A two-electron InAs quantum dot in a magnetic field

Two electrons move in a continuous plane with ħω₀ = 3 meV of parabolic confinement and a perpendicular field of 2 T. InAs is modelled by one band with m* = 0.023, dielectric constant 15.2 and |g*| = 15, taking 1 hartree = 27211.4 meV and μ_B = 0.057884 meV/T as exact. Is the ground state a singlet or a triplet?

Bounds on ε, on energies and on the fields at which levels change order are rounded outwards (lower ones down, upper ones up). Percentages come from the printed bounds.

In meV, ½ħω_c = 0.057884 × 2/0.023 = 5.03339, ħω = √(3² + 5.03339²) = 5.85961, and the effective hartree is 27211.4 × 0.023/15.2² = 2.70889. So the relative motion is p² + r²/4 + λ/r with λ = √(2.70889/5.85961) = 0.679925. If λ/r raises its lowest level of angular momentum m by ε, the energy is 5.85961(2 + m + ε) − 5.03339m, less 15 × 0.057884 × 2 = 1.7365 for the triplets of odd m. Only m ≥ 0 can win.

In the free state, Bazley gives ε ≥ min(λ/⟨r⟩, 2), and first order ε ≤ λ⟨r⟩/(2m + 1). The tangent 1/r ≥ 3/2a − r²/2a³ leaves an oscillator.
m | ⟨r⟩ | Bazley | a | tangent | first order
0 | √(π/2) | 0.542 | 1.6 | 0.6374 + 1(√0.6680 − 1), so 0.454 | 0.853
1 | (3/2)√(π/2) | 0.361 | 2.1 | 0.48566 + 2(√0.85316 − 1), so 0.332 | 0.427
2 | (15/8)√(π/2) | 0.289 | 2.5 | 0.4080 + 3(√0.9130 − 1), so 0.274 | 0.320

Now let f be that state times n powers of r. Rayleigh–Ritz gives upper bounds, and the inner projection λ/r ≥ λ|g⟩⟨g|r|g⟩⁻¹⟨g|, on the functions g = (free Hamiltonian − energy)f, gives lower ones.
m | at λ = 0 | simple bounds | n = 8
0 | 11.719 | [14.895, 16.718] | [15.95892, 15.95893]
1 | 10.809 | [12.924, 13.311] | [13.22173, 13.22174]
2 | 13.372 | [15.065, 15.247] | [15.21478, 15.21479]
The tangent at a = 2.9 puts m = 3 above 13.859 even with the Zeeman term, and rises by about 0.66 for each further m. So the ground state is the m = 1 triplet, with the m = 2 singlet 1.99304 to 1.99306 meV higher. The simple bounds already decide among the listed m.

The first five m have these energies at other fields, where a higher m may lie lower.
B (T) | ħω | λ | m = 0 | m = 1 | m = 2 | m = 3 | m = 4
0 | √(9 + 0²) = 3.000 | 0.9502 | [8.876, 8.877] | [10.704, 10.705] | [13.310, 13.311] | [16.101, 16.102] | [18.968, 18.969]
0.5 | √(9 + 1.258²) = 3.253 | 0.9125 | [9.523, 9.524] | [9.845, 9.846] | [11.862, 11.863] | [13.204, 13.205] | [15.494, 15.495]
1 | √(9 + 2.517²) = 3.916 | 0.8317 | [11.193, 11.194] | [10.320, 10.321] | [12.131, 12.132] | [12.421, 12.422] | [14.535, 14.536]
3 | √(9 + 7.550²) = 8.124 | 0.5774 | [21.350, 21.351] | [17.073, 17.074] | [19.572, 19.573] | [17.188, 17.189] | [20.144, 20.145]
4 | √(9 + 10.067²) = 10.504 | 0.5078 | [26.899, 26.900] | [21.230, 21.231] | [24.361, 24.362] | [20.922, 20.923] | [24.577, 24.578]
6 | √(9 + 15.100²) = 15.395 | 0.4195 | [38.067, 38.068] | [29.837, 29.838] | [34.386, 34.387] | [28.980, 28.981] | [34.175, 34.176]

These selected pairs of levels provably change order:
m | n | between (T) | width/upper end | time
0 and 1 | 2 | 0.6227 and 0.6251 | 0.38% | 0.33 s
0 and 1 | 3 | 0.62428 and 0.62439 | 0.018% | 0.29 s
0 and 1 | 4 | 0.62435 and 0.62437 | 0.0032% | 0.30 s
1 and 3 | 8 | 3.23693 and 3.23694 | 0.00031% | 0.31 s